Casimir bounds for Ni₉ as a triangular cupola

All 9 sites are Ni²⁺ (s = 1). H = Σ J Sᵢ·Sⱼ over 15 bonds (model values, cm⁻¹):
J = 20 on 1–2, 1–6, 2–3, 3–4, 4–5, 5–6
J = 10 on 1–7, 2–7, 3–8, 4–8, 5–9, 6–9, 7–8, 7–9, 8–9
Bound E₀, the lowest of its 19,683 energies, by splitting H into solvable pieces.

Bounds are rounded outwards (lower ones down, upper ones up). Gaps, the slack and its shares come from the printed numbers.

If H is a sum of pieces, E₀ is at least the sum of their lowest eigenvalues. S(A) sums the spins on the sites A, so S(A)² = Σ s(s+1) + 2Σ Sᵢ·Sⱼ. Two such spins of sizes a and b, coupled to c (written a ⊗ b → c), have S(A)·S(B) = [c(c+1) − a(a+1) − b(b+1)]/2. Images are under the 6 symmetries generated by (1 2)(3 6)(4 5)(8 9) and (1 3 5)(2 4 6)(7 8 9).

Minimizing each bond, E₀ ≥ −6×20×1×(1 + 1) − 9×10×1×(1 + 1) = −420. That would need S₇·S(1,2,8,9) = −4×2 = −8, below its minimum −5.

A star is a site with some of its neighbours. A linear program shares the couplings among stars:
  10 S₁·S(2,6,7) ≥ −10×1×(3 + 1) = −40; likewise S₂·S(1,3,7), S₃·S(2,4,8), S₄·S(3,5,8), S₅·S(4,6,9) and S₆·S(1,5,9)
  5 S₇·S(8,9) ≥ −5×1×(2 + 1) = −15; likewise S₈·S(7,9) and S₉·S(7,8)
Pairs in several pieces get their full J: 2×10 = 20 on 1–2, 1–6; 2×5 = 10 on 7–8 (and pairs equivalent by symmetry). So E₀ ≥ −6×40 − 3×15 = −285. No weights do better: ⟨Sᵢ·Sⱼ⟩ = −2 on 1–2, 3–4, 5–6; −1 on 1–6, 1–7, 2–3, 2–7, 3–8, 4–5, 4–8, 5–9, 6–9; −1.5 on 7–8, 7–9, 8–9 obeys all such inequalities at this energy. But it makes S(7,8,9)² = 6 + 2×(−3×1.5) = −3, below its minimum 0.

Adding triangles:
  10 S₁·S(2,6,7) ≥ −10×1×(3 + 1) = −40; likewise S₂·S(1,3,7), S₃·S(2,4,8), S₄·S(3,5,8), S₅·S(4,6,9) and S₆·S(1,5,9)
  5 S(7,8,9)² ≥ 0
Pairs in several pieces get their full J: 2×10 = 20 on 1–2, 1–6 (and pairs equivalent by symmetry). Subtract the squares' s(s+1) terms, 15×2 = 30. So E₀ ≥ −6×40 − 30 = −270. Bicliques such as S(1,9)·S(6,7) gain nothing.

S(A)², S(B)² and S(A)·S(B) commute, so mixed pieces are solvable too, bonded or not:
  −0.4 S(7,8,9)·S(1…6) + 4.9 S(7,8,9)² is least at 0 ⊗ 6 → 6: −0.4×0 + 4.9×0 = 0
  −0.3 S₁·S(3,5,8,9) + 0.05 S(3,5,8,9)² is least at 1 ⊗ 3 → 4: −0.3×3 + 0.05×12 = −0.3 [6 images]
  7.2 S₁·S(2,6,7) + 1.2 S(2,6,7)² is least at 1 ⊗ 3 → 2: 7.2×(−4) + 1.2×12 = −14.4 [6 images]
  −1.8 S₁·S(3,5,9) + 0.3 S(3,5,9)² is least at 1 ⊗ 3 → 4: −1.8×3 + 0.3×12 = −1.8 [6 images]
  2.8 S₁·S(2,6) + 0.55 S(2,6)² is least at 1 ⊗ 2 → 1: 2.8×(−3) + 0.55×6 = −5.1 [6 images]
Pairs in several pieces get their full J: 2×7.2 + 2×2.8 = 20 on 1–2, 1–6; 2.4 + 1.1 + 0.6 + 0.1 − 2×0.3 − 2×1.8 = 0 on 1–3; 7.2 + 2.4 + 0.6 + 2×0.1 − 0.4 = 10 on 1–7; 0.6 + 0.1 − 0.3 − 0.4 = 0 on 1–8; 2.4 + 0.1 − 0.3 − 0.4 − 1.8 = 0 on 1–9; 9.8 + 2×0.1 = 10 on 7–8 (and pairs equivalent by symmetry). Subtract the squares' s(s+1) terms, 49.5×2 = 99. So E₀ ≥ −6×0.3 − 6×14.4 − 6×1.8 − 6×5.1 − 99 = −228.6.

Any state's mean energy bounds E₀ from above. A collinear state with 2, 4, 6, 7 down frustrates 2–7, 3–8, 5–9, 8–9 and gives −6×20 − 5×10 + 4×10 = −130. In a coupled state Sᵢ acts as gᵢS(A) (projection theorem), with g = 1 at first. Joining A to B adds the energy K times the product S(A)·S(B), where K = Σ J gᵢgⱼ over the bonds between them:
  Align S(2,6) to 2: g = 1/2.
  Align S(3,5) to 2: g = 1/2.
  S₇ with S₈, 1 ⊗ 1 → 1: product (2 − 2 − 2)/2 = −1, K = 10, energy −10; g scales by 1/2 and 1/2.
  S(7,8) with S₉, 1 ⊗ 1 → 0: product (0 − 2 − 2)/2 = −2, K = 2×10×(1/2) = 10, energy −20.
  S₁ with S(2,6), 1 ⊗ 2 → 1: product (2 − 2 − 6)/2 = −3, K = 2×20×(1/2) = 20, energy −60; g scales by (2 − 3)/2 = −1/2 and 3/2.
  S(1,2,6) with S₄, 1 ⊗ 1 → 2: product (6 − 2 − 2)/2 = 1, K = 0, energy 0; g scales by 1/2 and 1/2.
  S(1,2,4,6) with S(3,5), 2 ⊗ 2 → 0: product (0 − 6 − 6)/2 = −6, K = 2×20×(3/8)×(1/2) + 2×20×(1/2)×(1/2) = 17.5, energy −105.
So E₀ ≤ −10 − 20 − 60 − 105 = −195, with S = 0.

method | certified E₀ | relative gap to −209.10
15 bonds | ≥ −420.00 | 101%
+ 57 stars | ≥ −285.00 | 36%
+ 4 triangles | ≥ −270.00 | 29%
+ 3 bicliques | ≥ −270.00 | 29%
25 pieces as above | ≥ −228.60 | 9.3%
best mixed pieces found (0.1 s) | ≥ −228.47 | 9.3%
SDP, ⟨O†O⟩ ≥ 0 for O linear in the spins (8 moments, <0.1 s) | ≥ −285.01 | 36%
SDP, O quadratic (132 moments, 0.1 s) | ≥ −214.22 | 2.4%
collinear | ≤ −130.00 | 38%
coupled | ≤ −195.00 | 6.7%
diagonalization (blocks ≤ 750, 0.4 s) | −209.11 to −209.10 | 0

Uncertified ⟨Sᵢ·Sⱼ⟩, averaged over images, in the ground state (coupled state in brackets): −1.282 (−1.375) on 1–2, −1.471 (−1.375) on 1–6, −0.255 (0.000) on 1–7, −0.955 (−1.000) on 7–8. The last split's slack, −209.1 + 228.6 = 19.5, divides among its pieces by how far their means in that state (from unrounded correlations) exceed their minima:
piece | mean | minimum | share with images
7.2 S₁·S(2,6,7) + 1.2 S(2,6,7)² | −12.64 | −14.4 | 54%
−1.8 S₁·S(3,5,9) + 0.3 S(3,5,9)² | −1.13 | −1.8 | 21%
2.8 S₁·S(2,6) + 0.55 S(2,6)² | −4.64 | −5.1 | 14%
−0.4 S(7,8,9)·S(1…6) + 4.9 S(7,8,9)² | 1.4 | 0 | 7%
−0.3 S₁·S(3,5,8,9) + 0.05 S(3,5,8,9)² | −0.18 | −0.3 | 4%

Diagonalization finds S = 0 for the ground state. It puts other total spins, led by 1, above −198.86, so at least 10.24 cm⁻¹ higher.